Ground-state bootstrap of coupled anharmonic modes

On the whole of ℝ³, with ħ = 1, H = ½(p_x² + p_y² + p_z²) + V and
  V = 0.5x² + 0.1x⁴ + y² + 0.5z² + 0.5z⁴ + 0.25x²z² − 0.25xyz.
Bound the ground energy E₀ on both sides.

Bounds, including derived ones, are rounded outwards (lower ones down, upper ones up). Widths, growth factors and percentages come from the printed numbers, and keep two significant digits.

The ground state is invariant under (y, z) → (−y, −z) and (x, z) → (−x, −z). The partial derivatives of V are
  V_x = 0.4x³ + 0.5xz² − 0.25yz + x
  V_y = −0.25xz + 2y
  V_z = 0.5x²z + 2z³ − 0.25xy + z
Stationarity, ⟨[H, O]⟩ = 0, gives
  O = xp_x: ⟨p_x²⟩ = 0.4⟨x⁴⟩ + 0.5⟨x²z²⟩ − 0.25⟨xyz⟩ + ⟨x²⟩
  O = yp_y: ⟨p_y²⟩ = −0.25⟨xyz⟩ + 2⟨y²⟩
  O = zp_z: ⟨p_z²⟩ = 0.5⟨x²z²⟩ + 2⟨z⁴⟩ − 0.25⟨xyz⟩ + ⟨z²⟩
So E₀ = ⟨ε⟩, with ε = 0.3x⁴ + 0.75x²z² + 1.5z⁴ − 0.625xyz + x² + 2y² + z².

Every state has ⟨O†O⟩ ≥ 0, and the ground state also has ⟨O†[H, O]⟩ ≥ 0, as O cannot lower its energy. For O = ∂_x + W, with a polynomial W, these are ⟨P⟩ ≥ 0 and ⟨N⟩ ≥ 0, where
  P = xV_x + W² − W_x, N = ½V_xx − 2WV_x + 0.5|∇W|², and likewise in the other variables.

From below:
  O = ∂_x + 1.2x: P₁ = 0.4x⁴ + 0.5x²z² − 0.25xyz + 2.44x² − 1.2
  O = ∂_y + 1.4y − 0.2xz: P₂ = 0.04x²z² − 0.81xyz + 3.96y² − 1.4
  O = ∂_z + 1.4z: P₃ = 0.5x²z² + 2z⁴ − 0.25xyz + 2.96z² − 1.4
  ε − 0.5P₁ − 0.5P₂ − 0.5P₃ = 0.1x⁴ + 0.23x²z² + 0.5z⁴ + 0.03xyz − 0.22x² + 0.02y² − 0.48z² + 2
This equals 1.836 + Σ vᵀGv, where the positive pivots of G's Gaussian elimination show that it is a sum of squares:
  v = (z², x², 1), G = [0.5, 0.108, −0.24; 0.108, 0.1, −0.11; −0.24, −0.11, 0.164], pivots ≈ 0.50, 0.077, 0.0047
  v = (y, xz), G = [0.02, 0.015; 0.015, 0.014], pivots ≈ 0.020, 0.0028
Hence E₀ ≥ 1.836.

From above:
  O = ∂_x + 1.3x: N₄ = −1.04x⁴ − 1.3x²z² + 0.65xyz − 2x² + 0.25z² + 1.345
  O = ∂_y + 1.4y + 0.1xz: N₅ = 0.05x²z² + 0.3xyz + 0.005x² − 5.6y² + 0.005z² + 1.98
  O = ∂_z + 2z: N₆ = −2x²z² − 8z⁴ + xyz + 0.25x² − z² + 2.5
  −ε − 0.4N₄ − 0.36N₅ − 0.28N₆ = 0.116x⁴ + 0.312x²z² + 0.74z⁴ − 0.023xyz − 0.2718x² + 0.016y² − 0.8218z² − 1.9508
This equals −2.22 + Σ vᵀGv:
  v = (z², x², 1), G = [0.74, 0.151, −0.4109; 0.151, 0.116, −0.1359; −0.4109, −0.1359, 0.2692], pivots ≈ 0.74, 0.085, 0.0092
  v = (y, xz), G = [0.016, −0.0115; −0.0115, 0.01], pivots ≈ 0.016, 0.0017
Hence E₀ ≤ 2.22.

Give weight 1 to x and z and weight 2 to y and each momentum. Both conditions, for all O up to a total weight, and stationarity, for products of two such O, form a semidefinite program in the moments. Its least and greatest ⟨H⟩ bound E₀, and its duals are checked exactly. The width between the bounds is relative to the zero-point energy, E₀ − min V ≈ 1.99.

constraints | free moments | lower | upper | width | seconds
⟨V⟩ with position moments only | 7 | −0.0001 | none | — | 0.02
weight 2, without ⟨O†[H, O]⟩ ≥ 0 | 7 | 1.85 | none | — | 0.03
weight 2 (10 operators) | 7 | 1.85 | 2.20 | 0.18 | 0.05
weight 3 (22 operators) | 20 | 1.99119 | 2.0016 | 0.0052 | 0.07
weight 4 (49 operators) | 40 | 1.9918337 | 1.991921 | 4.4×10⁻⁵ | 0.3
weight 5 (91 operators) | 81 | 1.99183573 | 1.99183578 | 2.5×10⁻⁸ | 2

Trial states give E₀ ≤ 1.9929 (Hartree product) and E₀ ≤ 1.99183574 (24 oscillator states a variable). The bootstrap's upper bound passes the first at weight 4.

With constraints left out at weight 4, each bound's distance from the opposite end of the best interval, [1.99183573, 1.99183574], grows by the factor in brackets:

restriction | lower | upper
momenta appear in no product | 1.9894 (×1200) | 2.20 (×2400)
no O above weight 2 mixes variables | 1.9849 (×3400) | 2.006 (×170)
⟨O†O⟩ only without momenta | 1.932 (×29000) | 2.007 (×180)
⟨O†[H, O]⟩ ≥ 0 only to weight 3, stationarity kept | 1.99119 (×320) | 2.0015 (×110)

The same constraints bound other means. The further columns are uncertified.

mean of | certified at weight 4 | a loose optimum at weight 2, without ⟨O†[H, O]⟩ ≥ 0 | Hartree product state
x² | [0.39609, 0.39615] | 0.43 | 0.40
y² | [0.35392, 0.35394] | 0.36 | 0.35
z² | [0.29736, 0.29759] | 0.36 | 0.30
x²y² | [0.14035, 0.14038] | not fixed | 0.14
y²z² | [0.10535, 0.10544] | not fixed | 0.11
x²z² | [0.11445, 0.11457] | 0.16 | 0.12
x⁴ | [0.45278, 0.45300] | 0.19 | 0.45
p_x² | [0.63337, 0.63342] | 0.58 | 0.63

O = x + 0.03yz − 0.02x³ − 0.02xz² has zero mean, ⟨O[H, O]⟩ ≤ 0.4717 and ⟨O²⟩ ≥ 0.3742, so E₁ − E₀ ≤ 1.261 (diagonalization gives 1.260). A Gaussian with variances 0.39, 0.35 and 0.29 gives E₀ ≤ 1.99875, above the best upper bound by 0.35% of the zero-point energy. The harmonic approximation min V + ½Σω, with min V ≈ 0 and ω ≈ 1, 1, 1.41, gives 1.705, which is provably too low.